Seven quantum particles joined as a network of 10 bonds: bounds from springs

Seven distinguishable particles of mass 1 move in the three-dimensional continuum at zero total momentum. They are bonded along 12, 15, 16, 17, 23, 24, 25, 26, 27, 34, and H = Σpᵢ²/2mᵢ + Σ_bonds v(r), with ħ = 1. Bound the ground-state energy E for v = −1/r and v = r³.

Bounds are rounded outwards (lower ones down, upper ones up), and the constants in their formulas in the safe direction. Percentages come from the printed numbers.

If the kinetic energy is at least Σap², with each p conjugate to its bond, then E is at least the sum of the lowest levels e(a) of ap² + v. The naive split divides each particle's 1/2m equally among its bonds. Any springs kr²/2 on the bonds give a split that wastes nothing: if their ground state has ⟨r²⟩ = (3/2)D on a bond, then a = kD²/2 and p = Σₗ⟨rₗ·r⟩pₗ/⟨r²⟩ (optimized Hall–Post). In the tables D, a and e are rounded down in turn, and sums count each bond of a row. For k = 1 the normal modes' z = ω² solve (z − 1)(z − 2)²(z − 3)(z − 5)(z − 7) = 0, and are 1, 2, 2, 3, 5, 7, so Σω = ΣD ≈ 10.44.
bonds | naive a | D | a
12 | 1/8 + 1/12 = 5/24 | 0.859702 | 0.369543
15, 16, 17 | 1/8 + 1/4 = 3/8 | 1.067689 | 0.569979
23, 24 | 1/12 + 1/4 = 1/3 | 1.062967 | 0.564949
25, 26, 27 | 1/12 + 1/4 = 1/3 | 1.032964 | 0.533507
34 | 1/4 + 1/4 = 1/2 | 1.154700 | 0.666666

For v = −1/r, scaling gives e(a) = −0.25/a. The best springs obey k ∝ 1/D^(3/2), solved by iteration (0.06 s) and rounded.
bond | naive e | e at k = 1 | tuned k | D | a | e
12 | −1.2000 | −0.6766 | 1 | 0.9688 | 0.4692 | −0.5329
15 (×3) | −0.6667 | −0.4387 | 0.65 | 1.2880 | 0.5391 | −0.4638
23 (×2) | −0.7500 | −0.4426 | 0.55 | 1.4434 | 0.5729 | −0.4364
25 (×3) | −0.7500 | −0.4686 | 0.69 | 1.2406 | 0.5309 | −0.4709
34 | −0.5000 | −0.3751 | 0.44 | 1.6724 | 0.6153 | −0.4064
Summing over bonds gives E ≥ −7.4501 (naive), −4.6588 (k = 1) and −4.6162 (tuned k). Parabolas α + 0.107 kr²/2 that touch v lie above it, so envelope theory gives Σα + (3/2)Σω ≤ −6.1590 + 12.5586 × √0.107, and E ≤ −2.0509. A Gaussian with variances sD has ⟨H⟩ ≤ 3.1397/s − 7.0138/√s, so E ≤ −3.9170 at s = 0.801. Write it as exp(−ρ²/4s). Any function of this hyperradius ρ sees at most −0.69772∇² − 28.496/ρ in 18 dimensions, the operator that reproduces those terms, so E ≤ −4.0270.
Thus −4.6162 ≤ E ≤ −4.0270. Relative to the best upper bound, the three splits fall short by 85%, 16% and 15%, and the envelope misses by 49%. Tuning the springs closes 7% of the gap left at k = 1.

For v = r³, scaling gives e(a) ≥ 3.45056 a^(3/5). The best springs obey k ∝ √D, solved by iteration (0.06 s) and rounded.
bond | naive e | e at k = 1 | tuned k | D | a | e
12 | 1.346 | 1.89884 | 0.88 | 0.891444 | 0.349655 | 1.83684
15 (×3) | 1.915 | 2.46266 | 0.97 | 1.091181 | 0.577477 | 2.48204
23 (×2) | 1.784 | 2.44959 | 0.96 | 1.082103 | 0.562054 | 2.44206
25 (×3) | 1.784 | 2.36686 | 0.95 | 1.059625 | 0.533332 | 2.36640
34 | 2.276 | 2.70541 | 1 | 1.162476 | 0.675675 | 2.72729
Summing over bonds gives E ≥ 18.287 (naive), 23.99199 (k = 1) and 23.99357 (tuned k). Parabolas α + 3.01 kr²/2 that touch v lie below it, so envelope theory gives Σα + (3/2)Σω ≥ −4.425 + 15.329 × √3.01, and E ≥ 22.169. A Gaussian with variances sD has ⟨H⟩ ≤ 3.8325/s + 70.458 s^(3/2), so E ≤ 24.074 at s = 0.265. Functions of its hyperradius see at most −0.85167∇² + 0.88628 ρ³ in 18 dimensions, so E ≤ 24.054.
Thus 23.99357 ≤ E ≤ 24.054. Relative to the best upper bound, the three splits fall short by 24%, 0.26% and 0.25%, and the envelope misses by 7.8%. Tuning the springs closes 3% of the gap left at k = 1.